A Jastrow factor for the transverse-field Ising model on a tree of seven sites

Each site has a spin ½ with Pauli matrices X, Y, Z, and a string is a product of these. Enclose the lowest eigenvalue E₀ of
  (a) H = 3Z₁Z₂ + 3Z₂Z₃ + 3Z₂Z₄ + Z₄Z₅ + 4Z₅Z₆ + 3Z₅Z₇ − X₁ − X₂ − 4X₃ − X₄ − X₅ − X₆ − X₇
  (b) H = −2Z₁Z₂ − 2Z₂Z₃ − 2Z₂Z₄ − 2Z₄Z₅ − 2Z₅Z₆ − 2Z₅Z₇ − 5X₁ − 3X₂ − 5X₃ − X₄ − 3X₅ − 5X₆ − 5X₇

Bounds are rounded outwards (lower ones down, upper ones up). Percentages come from the rounded numbers as printed.

(a) Call a bond broken if its ZZ term is positive, and let ψ be the product of a factor x for each broken bond. No off-diagonal element of H is positive, so the least value of Hψ/ψ is a lower bound (Barta). Flipping a spin multiplies ψ by x for each of its bonds that breaks, and by 1/x for each that heals. Divide the size of each ZZ coupling into shares for its first and second site. Then Hψ/ψ is a sum over sites of a field term, the coefficient of X times those factors, and a bond term, the shares of the broken bonds minus those of the others. Each site can be minimized separately. Take
bond | x | shares of its two sites
1–2 | 2/5 | 1, 2
2–3 | 1/2 | 1/4, 11/4
2–4 | 1/2 | 5/2, 1/2
4–5 | 2/3 | 3/4, 1/4
5–6 | 2/5 | 11/4, 5/4
5–7 | 2/5 | 7/4, 5/4
Each line names a site's bonds, and gives its field term plus its bond term for every pattern, in binary order with 1 for broken (00, 01, 10, 11 for two bonds):
  site 1 (1–2), x = (2/5), shares (1): −2/5 − 1, −5/2 + 1; least −3/2
  site 2 (1–2, 2–3, 2–4), x = (2/5, 1/2, 1/2), shares (2, 1/4, 5/2): −1/10 − 19/4, −2/5 + 1/4, −2/5 − 17/4, −8/5 + 3/4, −5/8 − 3/4, −5/2 + 17/4, −5/2 − 1/4, −10 + 19/4; least −21/4
  site 3 (2–3), x = (1/2), shares (11/4): −2 − 11/4, −8 + 11/4; least −21/4
  site 4 (2–4, 4–5), x = (1/2, 2/3), shares (1/2, 3/4): −1/3 − 5/4, −3/4 + 1/4, −4/3 − 1/4, −3 + 5/4; least −7/4
  site 5 (4–5, 5–6, 5–7), x = (2/3, 2/5, 2/5), shares (1/4, 11/4, 7/4): −8/75 − 19/4, −2/3 − 5/4, −2/3 + 3/4, −25/6 + 17/4, −6/25 − 17/4, −3/2 − 3/4, −3/2 + 5/4, −75/8 + 19/4; least −1457/300
  sites 6 (5–6) and 7 (5–7), x = (2/5), shares (5/4): −2/5 − 5/4, −5/2 + 5/4; least −33/20
So E₀ ≥ −3/2 − 21/4 − 21/4 − 7/4 − 1457/300 − 33/20 − 33/20 = −1643/75 ≥ −21.9067.

For an upper bound, take these blocks side by side (unnormalized, with Z = 1 on ↑):
  |↑↑↓⟩ + |↓↑↑⟩ + 7|↓↑↓⟩ on sites 1, 2 and 4, with ⟨X₁⟩ = ⟨X₄⟩ = 14/51, ⟨X₂⟩ = 0, ⟨Z₂⟩ = 1, ⟨Z₄⟩ = ⟨Z₁Z₂⟩ = ⟨Z₂Z₄⟩ = −49/51
  |↑⟩ + 2|↓⟩ on site 3, with ⟨X₃⟩ = 4/5, ⟨Z₃⟩ = −3/5
  |↑↑↓⟩ + |↑↓↑⟩ + 7|↑↓↓⟩ on sites 5, 6 and 7, with ⟨X₅⟩ = 0, ⟨Z₅⟩ = 1, ⟨X₆⟩ = ⟨X₇⟩ = 14/51, ⟨Z₅Z₆⟩ = ⟨Z₅Z₇⟩ = −49/51
A term's mean is the product of its parts' means in the blocks. This gives ⟨H⟩ = 3·(−49/51) + 3·(−3/5) + 3·(−49/51) − 49/51 + 4·(−49/51) + 3·(−49/51) − 14/51 − 4·(4/5) − 14/51 − 14/51 − 14/51 = −997/51 ≤ −19.5490.

Hence −21.9067 ≤ E₀ ≤ −19.5490, a gap of 12% of the trial energy's depth below the spectrum's mean (at 0). Numerically (uncertified) E₀ ≈ −19.7250, so the lower bound has 93% of the slack.

(b) Take
bond | x | shares of its two sites
1–2 | 3/4 | 5/4, 3/4
2–3 | 3/4 | 1/2, 3/2
2–4 | 3/4 | 3/2, 1/2
4–5 | 3/4 | 1/4, 7/4
5–6 | 3/4 | 3/4, 5/4
5–7 | 3/4 | 1/2, 3/2
The site terms are
  sites 1 (1–2) and 6 (5–6), x = (3/4), shares (5/4): −15/4 − 5/4, −20/3 + 5/4; least −65/12
  site 2 (1–2, 2–3, 2–4), x = (3/4, 3/4, 3/4), shares (3/4, 1/2, 3/2): −81/64 − 11/4, −9/4 + 1/4, −9/4 − 7/4, −4 + 5/4, −9/4 − 5/4, −4 + 7/4, −4 − 1/4, −64/9 + 11/4; least −157/36
  sites 3 (2–3) and 7 (5–7), x = (3/4), shares (3/2): −15/4 − 3/2, −20/3 + 3/2; least −21/4
  site 4 (2–4, 4–5), x = (3/4, 3/4), shares (1/2, 1/4): −9/16 − 3/4, −1 − 1/4, −1 + 1/4, −16/9 + 3/4; least −21/16
  site 5 (4–5, 5–6, 5–7), x = (3/4, 3/4, 3/4), shares (7/4, 3/4, 1/2): −81/64 − 3, −9/4 − 2, −9/4 − 3/2, −4 − 1/2, −9/4 + 1/2, −4 + 3/2, −4 + 2, −64/9 + 3; least −9/2
So E₀ ≥ −65/12 − 157/36 − 21/4 − 21/16 − 9/2 − 65/12 − 21/4 = −4537/144 ≥ −31.5070.

For an upper bound, start from the state with X₁ = X₂ = X₃ = X₄ = X₅ = X₆ = X₇ = 1. With c = cos θ and s = sin θ, U = exp(iθG/2) has U†PU = cP + i·sPG if P anticommutes with G. Apply U in turn for
  G = Y₄Z₅, c₁ = 15/17, s₁ = 8/17
  G = Y₂Z₄, c₂ = 15/17, s₂ = 8/17
  G = Z₅Y₇, c₃ = 24/25, s₃ = 7/25
  G = Z₅Y₆, c₄ = 24/25, s₄ = 7/25
Only products of the fixed strings have nonzero means in the starting state, so ⟨Z₁Z₂⟩ = ⟨Z₂Z₃⟩ = 0, ⟨Z₂Z₄⟩ = s₂ = 8/17, ⟨Z₄Z₅⟩ = s₁ = 8/17, ⟨Z₅Z₆⟩ = s₄ = 7/25, ⟨Z₅Z₇⟩ = s₃ = 7/25, ⟨X₁⟩ = ⟨X₃⟩ = 1, ⟨X₂⟩ = c₂ = 15/17, ⟨X₄⟩ = c₁c₂ = 225/289, ⟨X₅⟩ = c₁c₃c₄ = 1728/2125, ⟨X₆⟩ = c₄ = 24/25, ⟨X₇⟩ = c₃ = 24/25. This gives ⟨H⟩ = −2·(8/17) − 2·(8/17) − 2·(7/25) − 2·(7/25) − 5 − 3·(15/17) − 5 − 225/289 − 3·(1728/2125) − 5·(24/25) − 5·(24/25) ≤ −28.4674.

Hence −31.5070 ≤ E₀ ≤ −28.4674, a gap of 11% of the trial energy's depth below the spectrum's mean (at 0). Numerically E₀ ≈ −29.0355, so the lower bound has 81% of the slack.